The Neumann gap of a polyomino of 24 squares

· · · · · A ·
· · · · · B C
· D · E F G ·
H I J K L M N
O P Q R S T ·
· U V W X · ·

With ∂ψ/∂n = 0 on the boundary of these 24 unit squares, the continuum −∇² has λ₁ = 0. Bound λ₂. Where does the comparison with a graph lose?

Bounds are rounded outwards (lower ones down, upper ones up). Widths come from the printed bounds.

Let m be the mean of ψ on a square. Over adjacent pairs, Σ(m − m′)² ≤ ∫|∇ψ|², and the variance within the squares is at most ∫|∇ψ|²/π². Adding the variances between and within them gives 1/λ₂ ≤ 1/a + 1/π², where a is the gap of the squares' graph Laplacian.

Dropping FL, GM, OP, PQ, QR, RS, ST, UV, VW and WX leaves a tree. Join every pair of squares by its path. By Cauchy–Schwarz, 24/a is at most the largest total length of the paths through one link.

link | smaller side | sizes | each side's summed distances to it | total length
JK | DHIJOPQUV | 9, 15 | 16, 37 | 9×15 + 15×16 + 9×37 = 708
EK | ABCEFG | 6, 18 | 14, 42 | 6×18 + 18×14 + 6×42 = 612
EF | ABCFG | 5, 19 | 9, 60 | 5×19 + 19×9 + 5×60 = 566
IJ | DHIOPU | 6, 18 | 7, 55 | 6×18 + 18×7 + 6×55 = 564
KL | LMNSTX | 6, 18 | 8, 48 | 6×18 + 18×8 + 6×48 = 540
FG | ABCG | 4, 20 | 5, 79 | 4×20 + 20×5 + 4×79 = 496
BG | ABC | 3, 21 | 2, 99 | 3×21 + 21×2 + 3×99 = 402
LM | MNT | 3, 21 | 2, 69 | 3×21 + 21×2 + 3×69 = 312
HI | HO | 2, 22 | 1, 77 | 2×22 + 22×1 + 2×77 = 220
IP | PU | 2, 22 | 1, 77 | 2×22 + 22×1 + 2×77 = 220
LS | SX | 2, 22 | 1, 71 | 2×22 + 22×1 + 2×71 = 208
JQ | QV | 2, 22 | 1, 65 | 2×22 + 22×1 + 2×65 = 196
KR | RW | 2, 22 | 1, 59 | 2×22 + 22×1 + 2×59 = 184
AB | A | 1, 23 | 0, 121 | 23 + 121 = 144
BC | C | 1, 23 | 0, 121 | 23 + 121 = 144
HO | O | 1, 23 | 0, 99 | 23 + 99 = 122
PU | U | 1, 23 | 0, 99 | 23 + 99 = 122
SX | X | 1, 23 | 0, 93 | 23 + 93 = 116
MN | N | 1, 23 | 0, 91 | 23 + 91 = 114
MT | T | 1, 23 | 0, 91 | 23 + 91 = 114
QV | V | 1, 23 | 0, 87 | 23 + 87 = 110
RW | W | 1, 23 | 0, 81 | 23 + 81 = 104
DI | D | 1, 23 | 0, 79 | 23 + 79 = 102

So a ≥ 2/59 and λ₂ ≥ 0.0337. The full Laplacian has the diagonal (1, 3, 1, 1, 2, 3, 3, 2, 4, 3, 4, 4, 4, 1, 2, 4, 4, 4, 4, 2, 2, 3, 3, 2). With 0.133 taken off it, the pivots are 0.867, 1.71, 0.283, 0.867, 1.87, 2.33, 0.653, 1.87, 2.18, 2.41, 2.71, 2.45, 0.916, −0.225, 1.18, 1.95, 2.79, 4.33, 5.38, 3.60, 1.10, 0.791, 0.569, 0.280. Only N's is negative, so a > 0.133 and λ₂ ≥ 0.131. From above, try a bilinear ψ with these corner values:

  ·   ·   ·   ·   ·  21  21   ·
  ·   ·   ·   ·   ·  19  19  19
  · −12 −12   2   4  12  16  20
−13 −12 −10  −2   3   7   9   8
−13 −12  −9  −5   0   4   6   9
−13 −11  −9  −6  −2   1   4   ·
  · −10  −9  −6  −3  −1   ·   ·

Summed from A to X, ∫|∇ψ|² = (24 + 190 + 46 + 16 + 120 + 286 + 274 + 6 + 40 + 238 + 204 + 150 + 78 + 28 + 16 + 40 + 76 + 136 + 112 + 76 + 16 + 54 + 76 + 52)/6 = 1177/3, ∫ψ² = (14412 + 9892 + 12340 + 4768 + 168 + 1660 + 4492 + 5628 + 4180 + 1636 + 138 + 516 + 1560 + 2314 + 5410 + 3802 + 1930 + 448 + 76 + 544 + 3430 + 2052 + 688 + 82)/36 = 41083/18 and ∫ψ = −5/4. Without its mean, ψ gives λ₂ ≤ 0.172. On triangles of diameter h, Crouzeix–Raviart elements with Liu's correction, and conforming linear ones, give these lower and upper bounds:

h | edges | lower | upper | width/upper | time
1 | 159 | 0.143 | 0.174 | 18% | 10 ms
1/2 | 606 | 0.151 | 0.164 | 7.9% | 20 ms
1/4 | 2364 | 0.1549 | 0.1596 | 2.9% | 50 ms
1/8 | 9336 | 0.1562 | 0.1581 | 1.2% | 0.4 s (also bounding λ₃ to λ₆)

Test each step on an accurate normalized trial state, of energy 0.1572 (uncertified). Its Σ(m − m′)² is 0.1348, which is 86% of that energy. Its means carry 98.8% of the norm, and their Rayleigh quotient on the graph is 0.136, against a ≈ 0.134. The largest jumps in m are 0.13 at BG, 0.11 at JK, 0.096 at FG and 0.090 at GM.